Weighted cluster bounds for the Kondo lattice model on the strained honeycomb lattice at n = 1

Spin-½ electrons move on an infinite two-dimensional lattice with sites A and B in each cell. Each site i also has a localized spin ½, labelled i′. Each cell's bonds, with the far end's cell offset in brackets, are of two types:
  α (zigzag chains): B–A(1,0), B–A(0,1), with t = 1
  β (between chains): A–B, with t = 1.5
Each site has three bonds.

  H = −Σ_bonds t T_ij + Σ_sites J_K S_i·S_i′,

with T_ij = Σ_σ (c†_iσ c_jσ + h.c.) and S_i the spin at i. Here J_K = 1.5. There is n = 1 electron per site, and e is the ground-state energy per site. How well do clusters of 2 to 6 sites, and stars, bound e from below?

Bounds are rounded outwards (lower ones down, upper ones up), and levels are rounded down unless marked “about”. Gaps and percentages come from the printed numbers.

Single bonds. Sharing each site's terms equally among its bonds writes H as a sum of two-site operators h.
  α, 2 per cell: h = −T_12 + 0.5(S_1·S_1′ + S_2·S_2′). With N = 0 to 4 electrons the lowest levels are 0, −0.125 − 0.25√21 ≥ −1.2707, −2.0610, −0.125 − 0.25√21 ≥ −1.2707 and 0.
  β, 1 per cell: h = −1.5 T_12 + 0.5(S_1·S_1′ + S_2·S_2′). The levels are 0, −0.125 − 0.25√43 ≥ −1.7644, −3.0372, −0.125 − 0.25√43 ≥ −1.7644 and 0.
The minima add, so e ≥ [2 × (−2.061) − 3.0372]/2 = −3.5796.

Stars. Give each site its own terms and half of each of its bonds. Its neighbours then enter through a single orbital 2, with hopping ½√(Σt²).
  Σt² = 2 × 1² + 1.5², so h = −√1.0625 T_12 + 1.5 S_1·S_1′, with lowest levels 0, −0.5625 − 0.0625√353 ≥ −1.7368, −2.2110, −0.5625 − 0.0625√353 ≥ −1.7368 and 0 for N = 0 to 4.
So e ≥ 2 × (−2.2110)/2 = −2.2110.

Upper bounds come from trial states. Uncorrelated sites, filled at random so as to minimize just the on-site terms, have energy −1.125. A Fermi sea among frozen local spins (hardly any net spin) gives e ≤ −1.9298. Separate strips holding 13/15 of the bonds, in matrix-product states of bond dimension 120, give e ≤ −1.9629. A gap is the distance from a lower bound to −1.9629, relative to the energy −1.125 + 1.9629 = 0.8379 gained over the uncorrelated sites.

Anderson's clusters. Averaging a ground state over the lattice's symmetries keeps its energy and gives equivalent terms equal means. All sites are equivalent. So if a cluster operator h has the same total coefficient, for each type of term, as one cell of H, then 2e = ⟨h⟩, which is at least the lowest level λ of h over all sectors of particle number and Sᶻ. Particle–hole symmetry makes a chemical potential unnecessary. A cluster's means refer to the lowest state of h, or to a mixture if there are several. The table gives the lower bound on e when each total is shared equally, and when the shares are optimized. Sites are named by position, so B10 is site B of cell (1,0).
row | sites | shape | bonds | largest sector | equal weights | optimized | gap | seconds
(a) | A00 B00 A01 | path | 1α 1β | 56 | −2.8388 | −2.6157 | 78% | <0.1
(b) | A00 B00 A01 B01 | path | 1α 2β | 346 | −2.8274 | −2.6040 | 77% | 0.1
(c) | A00 B00 A01 A10 | star | 2α 1β | 346 | −2.5638 | −2.2110 | 30% | 0.2
(d) | A01 B01 A10 B10 A11 | path | 2α 2β | 2252 | −2.5953 | −2.4923 | 63% | 1
(e) | A00 B00 A01 B01 A10 | tree | 2α 2β | 2252 | −2.5227 | −2.2110 | 30% | 6
(f) | B00 A01 B01 A10 B10 A11 | 6-ring | 4α 2β | 15184 | −2.4726 | −2.4610 | 59% | 41
With equal weights (d) loses to some smaller cluster. Optimized, (c) with 4 sites beats every equal-weight row.

Number the sites as listed, from 1. Row (a) has bonds α 23, β 12. Its optimized weights round to
  h = −2 T_23 − 1.5 T_12 + 3 S_2·S_2′.
With 0, 1, 2, … electrons the lowest levels are about 0.00, −3.87, −5.231, −5.231, −5.231, −3.87, 0.00. The proved minimum gives e ≥ −5.2313/2 ≥ −2.6157.

Row (b) has bonds α 23, β 12 34. Its optimized weights round to
  h = −2 T_23 − 1.5(T_12 + T_34)/2 + 0.21(S_1·S_1′ + S_4·S_4′)/2 + 2.79(S_2·S_2′ + S_3·S_3′)/2.
The levels are about 0.00, −2.96, −4.74, −5.01, −5.208, −5.01, −4.74, −2.96, 0.00. The proved minimum gives e ≥ −5.2079/2 ≥ −2.6040.

Row (c) has bonds α 23 24, β 12. In its certificate, h is the sum over rows of the coefficient times the average of the operators.
operators | equal share | mean at equal shares (uncertified) | optimized coefficient, rounded
S_i·S_i′, total 3:
  S_1·S_1′ | 1/4 | −0.25 | 0
  S_2·S_2′ | 1/4 | −0.10 | 3
  S_3·S_3′, S_4·S_4′ | 1/2 | −0.59 | 0
The terms that leave no choice add −2(T_23 + T_24)/2 − 1.5 T_12.
The levels are about 0.00, −3.47, −4.422, −4.422, −4.422, −4.422, −4.422, −3.47, 0.00. The proved minimum gives e ≥ −4.4220/2 = −2.2110. Equal weights let ⟨S_2·S_2′⟩ exceed ⟨S_3·S_3′⟩ by 0.49, and the optimum brings both to about −0.23.

Reweighting (c) gains 0.3528, or 59% of its gap at equal weights.

The gap 0.2481 of (c) splits among the terms of H by the difference of their uncertified means:
term | coefficient per site | mean in the bound | in the best trial state | part of the gap
T_ij on α bonds | −1 | 0.875 | 0.509 | 0.366
T_ij on β bonds | −0.75 | 1.313 | 1.328 | −0.011
S_i·S_i′ | 1.5 | −0.234 | −0.305 | −0.107

Result: −2.2110 ≤ e ≤ −1.9629, a gap of 30%. The lower bound comes from the stars, as worked above. The best mean-field energy found, −1.9298, is too high by 0.0331 to 0.2812.